An infinite trigonal-prismatic (1H) layer of ZnF₂, with a cell of 5.4 bohr and model ions

The sheet has two axes of 5.4 bohr at 120°, and each cell holds Zn at (0, 0, 0) and F at (1/3, 2/3, 2.3), (1/3, 2/3, −2.3), given as two fractions of those axes and a height z in bohr. The atoms are clamped model ions, with Z = 2, r_c = 0.9 for Zn, and Z = 7, r_c = 0.49 for F. They repel as point charges, and attract an electron by −Z[erf(2r/r_c + 2) + erf(2r/r_c − 2)]/2r. Electrons, N = 16 per cell, move in all of three-dimensional space with kinetic energy p²/2 and repulsion 1/r (atomic units). Bound the ground-state energy per cell, e, in the limit of large periodic supercells.

Bounds are rounded outwards (lower ones down, upper ones up). Gaps and percentages come from the printed numbers.

From below. Replace the repulsion by erf(r/s)/r with s = 1, which is smaller and has a positive Fourier transform. Its energy then lies above its tangent at any reference charge (Onsager). Neutralize each ion by Gaussian clouds ∝ exp(−r²/w²), with the charges Zn 2 (w = 2.5); F 7 (w = 1.2). The electrons become independent, and a cloud of charge q adds q erf(r/√(w² + s²))/r to its ion's potential, which makes it short-ranged:

r | 0.3 | 0.6 | 1 | 2 | 3
Zn | 0.64 | 0.25 | −0.45 | −0.29 | −0.077
F | 1.8 | −3.8 | −2.5 | −0.25 | −0.015

The constants per cell are −N/(s√π) = −9.027 for the electrons' self-energy, −28.684 for the clouds', and 1.487 from the leftover repulsions Σqq′ erfc(d/√(w² + w′² + s²))/d between sites at distance d. They come from these pairs, at unrounded d:

pair | d | number per cell | energy
Zn–F | 3.874 | 6 | 1.368
F–F | 4.600 | 1 | 0.010
Zn–Zn | 5.400 | 3 | 0.084
F–F | 5.400 | 6 | 0.006
Zn–F | 6.646 | 6 | 0.018
others | – | – | 0.001

Neumann walls can only lower the levels, so cut space at a centred slab of thickness 12. Outside it the potential exceeds −0.0022, so nothing there lies below the Fermi level, −0.101. Each screened ion's potential is negative from the walls on, so adding its mirror images lowers the potential inside and makes it periodic. Those bands are certified with 3935 cosine and plane waves, where a Schur complement for the others costs 0.011, and on 49 k-points, where concavity in k costs 0.098. With both allowances they sum to at least −7.860, and the occupied ones, with all but the farthest waves' part of that complement, are:

band | parity | near k = 0 | sampled range | electrons | energy
1 | even in z | −1.340 | −1.340 to −1.329 | 2 | −2.665
2 | odd in z | −1.327 | −1.327 to −1.317 | 2 | −2.641
3 | even in z | −0.341 | −0.341 to −0.302 | 2 | −0.640
4 | even in z | −0.129 | −0.263 to −0.129 | 2 | −0.485
5 | odd in z | −0.161 | −0.251 to −0.157 | 2 | −0.438
6 | even in z | −0.129 | −0.245 to −0.129 | 2 | −0.360
7 | odd in z | −0.102 | −0.190 to −0.102 | 2 | −0.296
8 | odd in z | −0.101 | −0.125 to −0.101 | 2 | −0.235
The energies total −7.760. Concavity, the farthest waves and rounding take off another 0.100.

From above. Take Bloch orbitals that vanish on the walls (3772 waves, periodic parts frozen around each of 16 k-points). Confining the electric field to the slab can only raise its energy (Thomson), which bounds the electrostatics by an Ewald sum over mirror images, whose cores only repel. The freezing damps exchange at separation r by no more than a factor 1 − (r/10)², and what lies beyond is negative and dropped.

trial state | kinetic | ions and Hartree ≤ | exchange ≤ | e ≤ | time
unpolarized | 16.173 | −46.399 | −6.660 | −36.88 | 27 s

The lower bound depends on the clouds as follows, each with its own s. The sums list the three constants in the order above, and gaps are relative to the trial state's exchange energy.

clouds | s | constants + bands | e ≥ | gap to −36.88, over 6.660 | time
points (w = 0) | 1.6 | −5.642 − 35.967 + 0.014 − 7.239 | −48.84 | 180% | 30 s
Zn 2 (w = 2.5); F 7 (w = 1.2) | 1 | −9.027 − 28.684 + 1.487 − 7.860 | −44.09 | 108% | 31 s
Zn 1 (w = 2.2) + 1 (w = 2.8); F 7 (w = 1.2) | 1 | −9.027 − 28.685 + 1.538 − 7.910 | −44.09 | 108% | 25 s

At fixed clouds, s trades two losses, measured here in the best trial state: the dropped repulsion erfc(r/s)/r, mirror images included, and the energy of the density's fluctuations about its mean.

s | dropped repulsion | fluctuations | constants + bands | e ≥
0.45 | 0.559 | 13.9 | −20.060 − 32.125 + 1.194 − 2.997 | −53.99
0.7 | 1.36 | 7.23 | −12.896 − 30.745 + 1.297 − 4.279 | −46.63
1 | 2.74 | 4.01 | −9.027 − 28.684 + 1.487 − 7.860 | −44.09
1.2 | 3.85 | 2.90 | −7.523 − 27.206 + 1.661 − 11.321 | −44.39
1.5 | 5.70 | 1.92 | −6.018 − 24.999 + 2.011 − 16.943 | −45.95

The walls can also be moved in. The spreads are the electrons' uncertified rms z.

slab | potential outside ≥ | e ≥ (Neumann) | spread | e ≤ (Dirichlet) | spread
9 | −0.16 | −44.42 | some at the floor | −36.43 | 2.29
11 | −0.0099 | −44.11 | 2.41 | −36.84 | 2.36
12 | −0.0022 | −44.09 | 2.40 | −36.88 | 2.38

So −44.09 ≤ e ≤ −36.88, a gap of 0.451 per electron. Per cell it is 108% of the trial exchange energy and 20% of the upper bound's size. Narrowing the slab to 9 costs 0.33 below and 0.45 above, and there the proved floor outside, which is not sharp, limits the Fermi level. At s = 1 the two losses make up 38.0% and 55.6% of the gap, and the band sum's allowances 1.5%, which leaves 4.9% for the rest.